The Neumann gap of a polyomino of 26 squares

· · · · · · · A · B ·
· · · · · · C D E F ·
· · · · · G H · I · ·
· · · J K L M N O P Q
· R S T · U · · · V ·
W X · · · Y Z · · · ·

With ∂ψ/∂n = 0 on the boundary of these 26 unit squares, the continuum −∇² has λ₁ = 0. Bound λ₂. Where does the comparison with a graph lose?

Bounds are rounded outwards (lower ones down, upper ones up). Widths come from the printed bounds.

Let m be the mean of ψ on a square. Over adjacent pairs, Σ(m − m′)² ≤ ∫|∇ψ|², and the variance within the squares is at most ∫|∇ψ|²/π². Adding the variances between and within them gives 1/λ₂ ≤ 1/a + 1/π², where a is the gap of the squares' graph Laplacian.

Dropping EI and HM leaves a tree. Join every pair of squares by its path. By Cauchy–Schwarz, 26/a is at most the largest total length of the paths through one link.

link | smaller side | sizes | each side's summed distances to it | total length
GL | ABCDEFGH | 8, 18 | 25, 58 | 8×18 + 18×25 + 8×58 = 1058
GH | ABCDEFH | 7, 19 | 18, 76 | 7×19 + 19×18 + 7×76 = 1007
KL | JKRSTWX | 7, 19 | 21, 63 | 7×19 + 19×21 + 7×63 = 973
CH | ABCDEF | 6, 20 | 12, 95 | 6×20 + 20×12 + 6×95 = 930
LM | IMNOPQV | 7, 19 | 17, 67 | 7×19 + 19×17 + 7×67 = 925
JK | JRSTWX | 6, 20 | 15, 82 | 6×20 + 20×15 + 6×82 = 912
MN | INOPQV | 6, 20 | 11, 86 | 6×20 + 20×11 + 6×86 = 856
CD | ABDEF | 5, 21 | 7, 115 | 5×21 + 21×7 + 5×115 = 827
JT | RSTWX | 5, 21 | 10, 102 | 5×21 + 21×10 + 5×102 = 825
NO | IOPQV | 5, 21 | 6, 106 | 5×21 + 21×6 + 5×106 = 761
ST | RSWX | 4, 22 | 6, 123 | 4×22 + 22×6 + 4×123 = 712
RS | RWX | 3, 23 | 3, 145 | 3×23 + 23×3 + 3×145 = 573
DE | BEF | 3, 23 | 3, 137 | 3×23 + 23×3 + 3×137 = 549
OP | PQV | 3, 23 | 2, 128 | 3×23 + 23×2 + 3×128 = 499
RX | WX | 2, 24 | 1, 168 | 2×24 + 24×1 + 2×168 = 408
LU | UYZ | 3, 23 | 3, 85 | 3×23 + 23×3 + 3×85 = 393
EF | BF | 2, 24 | 1, 160 | 2×24 + 24×1 + 2×160 = 392
UY | YZ | 2, 24 | 1, 108 | 2×24 + 24×1 + 2×108 = 288
WX | W | 1, 25 | 0, 192 | 25 + 192 = 217
BF | B | 1, 25 | 0, 184 | 25 + 184 = 209
PQ | Q | 1, 25 | 0, 152 | 25 + 152 = 177
PV | V | 1, 25 | 0, 152 | 25 + 152 = 177
AD | A | 1, 25 | 0, 142 | 25 + 142 = 167
IO | I | 1, 25 | 0, 132 | 25 + 132 = 157
YZ | Z | 1, 25 | 0, 132 | 25 + 132 = 157

So a ≥ 13/529 and λ₂ ≥ 0.0245. The full Laplacian has the diagonal (1, 1, 2, 3, 3, 2, 2, 3, 2, 2, 2, 4, 3, 2, 3, 3, 1, 2, 2, 2, 2, 1, 1, 2, 2, 1). With 0.0443 taken off it, the pivots are 0.956, 0.956, 1.96, 1.40, 2.24, 0.463, 1.96, 1.63, 1.02, 1.96, 1.44, 2.58, 1.61, 1.34, 0.938, 1.89, 0.426, 1.96, 1.44, 0.446, 0.673, −0.900, 0.956, 0.00066, 1.38, 0.231. Only V's is negative, so a > 0.0443 and λ₂ ≥ 0.0441. From above, try a bilinear ψ with these corner values:

  ·   ·   ·   ·   ·   ·   ·  −8  −8 −11 −11   ·
  ·   ·   ·   ·   ·   ·  −6  −7  −8 −10 −11   ·
  ·   ·   ·   ·   ·  −2  −4  −6  −9 −10 −11   ·
  ·   ·   ·  11   9   2  −2  −5  −9 −10 −12 −12
  ·  22  20  15  10   3  −1  −5  −8 −11 −12 −12
 24  23  21  16  14   1   1   1   · −12 −12   ·
 24  23  23   ·   ·   1   1   1   ·   ·   ·   ·

Summed from A to Z, ∫|∇ψ|² = (4 + 4 + 28 + 28 + 16 + 6 + 112 + 52 + 6 + 120 + 300 + 102 + 76 + 76 + 28 + 16 + 0 + 30 + 156 + 120 + 40 + 4 + 6 + 16 + 0 + 0)/6 = 673/3, ∫ψ² = (2164 + 4162 + 1204 + 2038 + 3088 + 3972 + 136 + 676 + 3252 + 4614 + 1446 + 60 + 418 + 1678 + 3262 + 4564 + 5184 + 16656 + 11742 + 6864 + 52 + 4972 + 19884 + 18232 + 36 + 36)/36 = 30098/9 and ∫ψ = −5/4. Without its mean, ψ gives λ₂ ≤ 0.0671. On triangles of diameter h, Crouzeix–Raviart elements with Liu's correction, and conforming linear ones, give these lower and upper bounds:

h | edges | lower | upper | width/upper | time
1 | 181 | 0.0502 | 0.0666 | 25% | 20 ms
1/2 | 674 | 0.0541 | 0.0607 | 11% | 20 ms
1/4 | 2596 | 0.0558 | 0.0585 | 4.6% | 70 ms
1/8 | 10184 | 0.0566 | 0.0577 | 1.9% | 0.5 s (also bounding λ₃ to λ₆)

Test each step on an accurate normalized trial state, of energy 0.05710 (uncertified). Its Σ(m − m′)² is 0.04515, which is 79% of that energy. Its means carry 99.6% of the norm, and their Rayleigh quotient on the graph is 0.0453, against a ≈ 0.0444. The largest jumps in m are 0.095 at KL, 0.091 at JK, 0.068 at ST and 0.060 at LM.